How low can the lattice energy of rigid-ion NaNbF₆ be, over all crystal structures?

Ions are modelled as classical hard spheres with central point charges: Na⁺ of radius 1 Å, Nb⁵⁺ of radius 0.65 Å and F⁻ of radius 1.35 Å. Two ions that don't overlap have the energy Z_i Z_j/r, with r in Å, so the unit is e²/(4πε₀ Å), about 14.4 eV. The radii only define a model, which needn't reproduce a real compound. Bound E₀, the infimum of the Ewald energy per formula unit over all periodic arrangements with the composition NaNbF₆, at any density and with any cell.

Bounds are rounded outwards (lower ones down, upper ones up). Gaps come from the printed bounds.

Onsager spreads each charge over its ion's surface. By Newton's theorem no pair energy changes, and the total with the self-energies Z²/(2R) is a nonnegative field energy. So E₀ ≥ −(1/1 + 25/0.65 + 6/1.35)/2 ≈ −(1 + 38.4615 + 4.4444)/2 ≥ −22.0. Shells of like sign may overlap, since that only lowers their repulsion. So the cations' shells can grow by δ if the anions' shrink by δ. The best δ solves 1/(1 + δ)² + 25/(0.65 + δ)² = 6/(1.35 − δ)², and δ = 0.7 gives E₀ ≥ −(1/1.7 + 25/1.35 + 6/0.65)/2 ≈ −(0.5882 + 18.5185 + 9.2308)/2 ≥ −14.17.

The contact distances are Na–Na 2, Na–Nb 1.65, Na–F 2.35, Nb–Nb 1.3, Nb–F 2, F–F 2.7, and the radius ratios are 0.74 and 0.48. Each structure type (or its antitype) below has its free parameters tuned within a range and is shrunk until ions touch. Only the nearest shells are listed.
type | F around Na | F around Nb | touching, to 0.5% | volume (Å³) | E, at most
NaSbF₆ | 6 at 2.37, 24 at 4.80 | 6 at 2.00, 24 at 4.97 | Nb–F | 167 | −10.589
The first is Fm-3m with a = 8.734, Na at (1/2, 1/2, 1/2), Nb at (0, 0, 0), F at (0.229, 0, 0).
The NaSbF₆ type lies 3.581 above the better smearing bound. No shells overlap in it, so all of that is field energy.

More generally, replace each pair energy by a smooth h_ij(r) that is no larger beyond contact. If the matrix of Fourier transforms ĥ_ij(k) is positive semidefinite, the sum of h over all pairs and self-pairs is a sum of squares over k, so E₀ ≥ −[h_NaNa(0) + h_NbNb(0) + 6h_FF(0)]/2. A semidefinite program takes h_ij as a Gaussian-smoothed pair energy plus a polynomial in r² times a Gaussian, and interval arithmetic verifies it. Its dual is the relaxed optimum, a set of neighbour shells (uncertified, and counted only above 0.02 neighbours) that no crystal need have. Gaps are relative to the best lattice energy found.
method | F touching Na | F touching Nb | h_NaNa(0), h_NbNb(0), h_FF(0) | lower bound | gap | seconds (per Gaussian width)
ionic radii | – | – | 1.000, 38.462, 0.741 | −22.0 | 108% | –
shifted radii | – | – | 0.588, 18.519, 1.538 | −14.17 | 34% | –
degree 3 | 0 | 9.47 | 0.477, 13.486, 1.554 | −11.65 | 10% | 0.3
degree 7 | 1.72 | 8.77 | 0.457, 13.505, 1.489 | −11.448 | 8.1% | 1.8
degree 15 | 1.72 | 8.72 | 0.453, 13.473, 1.489 | −11.430 | 7.9% | 4.9
degree 23 | 1.72 | 8.72 | 0.4533, 13.4718, 1.4888 | −11.429 | 7.9% | 6.8
So −11.429 ≤ E₀ ≤ −10.589.

nearest shells | relaxed optimum | NaSbF₆ type
Na around Na | 18 at 11.66 | 12 at 6.18, 6 at 8.73
Nb around Na | 1.11 at 4.46, 1.76 at 5.60 | 6 at 4.37, 8 at 7.56
F around Na | 1.72 at 2.35, 6.02 at 4.48 | 6 at 2.37, 24 at 4.80
Nb around Nb | 5.83 at 4.11, 10.4 at 5.23 | 12 at 6.18, 6 at 8.73
F around Nb | 8.72 at 2.00, 34.2 at 4.14 | 6 at 2.00, 24 at 4.97
F around F | 11.4 at 2.70, 16.8 at 4.17 | 4 at 2.83, 4 at 3.35
Without the hard cores between like charges, the bound falls to −12.80, and the optimum has F–F pairs at 1.71.